Building a superpotential for a charge screened by an exponential cloud, one function at a time

In the continuum in three dimensions, H = −½∇² + V(r) in atomic units, with V(r) = −(1/r + 0.1)e^(−0.2r). Bound the lowest level E with ℓ = 0 and with ℓ = 1 by factorizing H. Errors are relative to the binding energy.

Bounds are rounded outwards (lower ones down, upper ones up). Errors come from the printed numbers, unless stated otherwise.

For ℓ = 0 and any φ(r), let A = d/dr − 1/r + φ. On reduced radial functions H = ½A†A + L, where L = V + ½(φ′ + 2φ/r − φ²), so E ≥ inf L (Barta), as A†A ≥ 0. If the solution of Au = 0 has a finite norm and energy, it gives the upper bound ⟨L⟩. Maximizing inf L is a convex problem. Of 27 candidate terms, each step adds the one that does best and can be rounded and proved in interval arithmetic, with near ties going to the shorter formula. A few of the others, picked by rank, are compared with it, using unrounded and uncertified optima. The tables give each step's bounds, L at a few radii, and the time to round and prove the lower bound. Errors are measured from the middle of the node count's interval.

1. Alone, 1/(5 + r) leaves an error of 21%. Using a constant instead would make it 1.2 times as large, and using e^(−0.2r) instead would make it 1.2 times as large. With φ = 6/(5 + r), L = −e^(−0.2r)/r − 0.1e^(−0.2r) + 6/(r(5 + r)) − 21/(5 + r)² ≥ −0.486, tightest at r ≈ 0.92. Here u = r (5 + r)⁻⁶.
2. Adding r/(25 + r²) removes 95% of the error. That gain would be 99.7% as large with r e^(−0.2r), 91% with e^(−0.5r) and under 1% with 1/r. With φ = 5.12/(5 + r) + 3.83r/(25 + r²), L = −e^(−0.2r)/r − 0.1e^(−0.2r) + 5.12/(r(5 + r)) + 5.745/(25 + r²) − 15.6672/(5 + r)² − 19.6096r/((5 + r)(25 + r²)) − 11.16445r²/(25 + r²)² ≥ −0.4056, tightest at r ≈ 0.67 and 2.5. Here u = r (5 + r)^(−5.12) (25 + r²)^(−1.915).
3. Adding a constant removes 85% of the error. That gain would be 72% as large with r/(1 + r²), 57% with 1/(1 + r) and under 1% with 1/r. With φ = 0.54/(5 + r) + 0.35r/(25 + r²) + 0.8953, L = 0.8953/r − 0.400781045 − e^(−0.2r)/r − 0.1e^(−0.2r) + 0.54/(r(5 + r)) − 0.483462/(5 + r) + 0.525/(25 + r²) − 0.313355r/(25 + r²) − 0.4158/(5 + r)² − 0.189r/((5 + r)(25 + r²)) − 0.41125r²/(25 + r²)² ≥ −0.40217, tightest at r ≈ 0.68 and 3.2.
4. Adding r/√(1 + r²) removes 88% of the error. That gain would be 97% as large with r e^(−0.2r). With φ = 0.553/(5 + r) + 0.31r/(25 + r²) + 0.88982 + 0.0064r/√(1 + r²), φ′ = −0.553/(5 + r)² − 0.31(5 + r)(r − 5)/(25 + r²)² + 0.0064/(1 + r²)^(3/2) and L ≥ −0.401653, tightest at r ≈ 0.34, 1.1 and 2.2.
5. Adding r e^(−0.04r²) removes 60% of the error. That gain would be 45% as large with e^(−0.2r). With φ = 0.553/(5 + r) + 0.456r/(25 + r²) + 0.88983 + 0.0063r/√(1 + r²) − 0.005732r e^(−0.04r²), φ′ = −0.553/(5 + r)² − 0.456(5 + r)(r − 5)/(25 + r²)² + 0.0063/(1 + r²)^(3/2) + 0.00022928(2r² − 25)e^(−0.04r²) and L ≥ −0.401612, tightest at r ≈ 0.35, 1.1, 2.5 and 8.0.

A validated node count gives −0.401584126 < E < −0.401584125.
step | lower | error | upper | error | L(0.2) | L(0.67) | L(1.3) | L(2.4) | L(5) | time
1 | −0.486 | 21% | −0.387 | 3.6% | 0.093 | −0.467 | −0.467 | −0.365 | −0.200 | 20 ms
2 | −0.4056 | 1.0% | −0.401486 | 0.024% | −0.3578 | −0.4054 | −0.4027 | −0.4055 | −0.3575 | 60 ms
3 | −0.40217 | 0.15% | −0.40158390 | 0.000056% | −0.39528 | −0.40217 | −0.40162 | −0.40184 | −0.40063 | 0.1 s
4 | −0.401653 | 0.017% | −0.40158393 | 0.000049% | −0.401475 | −0.401626 | −0.401648 | −0.401644 | −0.39918 | 0.2 s
5 | −0.401612 | 0.0069% | −0.4015841215 | 1.0×10⁻⁶% | −0.401420 | −0.401589 | −0.401605 | −0.401611 | −0.401235 | 0.4 s

Refitting without one term multiplies the final unrounded error by 520 (1/(5 + r)), 5.8 (r/(25 + r²)), 34 (a constant), 20 (r/√(1 + r²)) and 2.5 (r e^(−0.04r²)). At step 5 the dual optimum (uncertified), the lowest-energy distribution that these terms can't rule out, puts probabilities 0.127, 0.506, 0.362 and 0.005 at r ≈ 0.338, 1.07, 2.42 and 7.98. Its ⟨r⟩ ≈ 1.50 and ⟨V⟩ ≈ −0.900 compare with the true 1.51 and −0.899.

For ℓ = 1, L = V + ½(φ′ + 4φ/r − φ²).

1. Alone, 1/(20 + r) leaves an error of 16%. Using e^(−0.05r) instead would make it 1.3 times as large, and using 1/√r instead would make it 5.3 times as large. With φ = 11.5/(20 + r), L = −e^(−0.2r)/r − 0.1e^(−0.2r) + 23/(r(20 + r)) − 71.875/(20 + r)² ≥ −0.0425, tightest at r ≈ 4.0. Here u = r² (20 + r)^(−23/2).
2. Adding e^(−0.1r) removes 93% of the error. That gain would be 99.7% as large with r/√(100 + r²). With φ = 16.04/(20 + r) − 0.289e^(−0.1r), L = −0.578e^(−0.1r)/r + 0.01445e^(−0.1r) − e^(−0.2r)/r − 0.1417605e^(−0.2r) + 32.08/(r(20 + r)) + 4.63556e^(−0.1r)/(20 + r) − 136.6608/(20 + r)² ≥ −0.03691, tightest at r ≈ 3.3 and 12. Here u = r² (20 + r)^(−16.04) exp(−2.89e^(−0.1r)).
3. Adding r/(25 + r²) removes 94% of the error. That gain would be 95% as large with 1/(10 + r). With φ = 15.69/(20 + r) − 0.28258e^(−0.1r) + 0.09554r/(25 + r²), φ′ = −15.69/(20 + r)² + 0.028258e^(−0.1r) − 0.09554(5 + r)(r − 5)/(25 + r²)² and L ≥ −0.03651, tightest at r ≈ 1.7, 4.6 and 9.7.

A validated node count gives −0.036486547 < E < −0.036486546.
step | lower | error | upper | error | L(1) | L(3) | L(5.1) | L(8.1) | L(10) | time
1 | −0.0425 | 16% | −0.03610 | 1.1% | 0.0317 | −0.0404 | −0.0412 | −0.0342 | −0.0303 | 20 ms
2 | −0.03691 | 1.2% | −0.0364849 | 0.0045% | −0.02725 | −0.03686 | −0.03661 | −0.03655 | −0.03673 | 70 ms
3 | −0.03651 | 0.064% | −0.03648630 | 0.00068% | −0.036232 | −0.036485 | −0.036508 | −0.036498 | −0.036509 | 0.2 s

At step 3 the dual optimum (uncertified), the lowest-energy distribution that these terms can't rule out, puts probabilities 0.112, 0.630 and 0.258 at r ≈ 1.75, 4.49 and 9.73. Its ⟨r⟩ ≈ 5.54 and ⟨V⟩ ≈ −0.143 compare with the true 5.53 and −0.143.

These factorizations alone put the excitation energy between 0.365074 and 0.365126.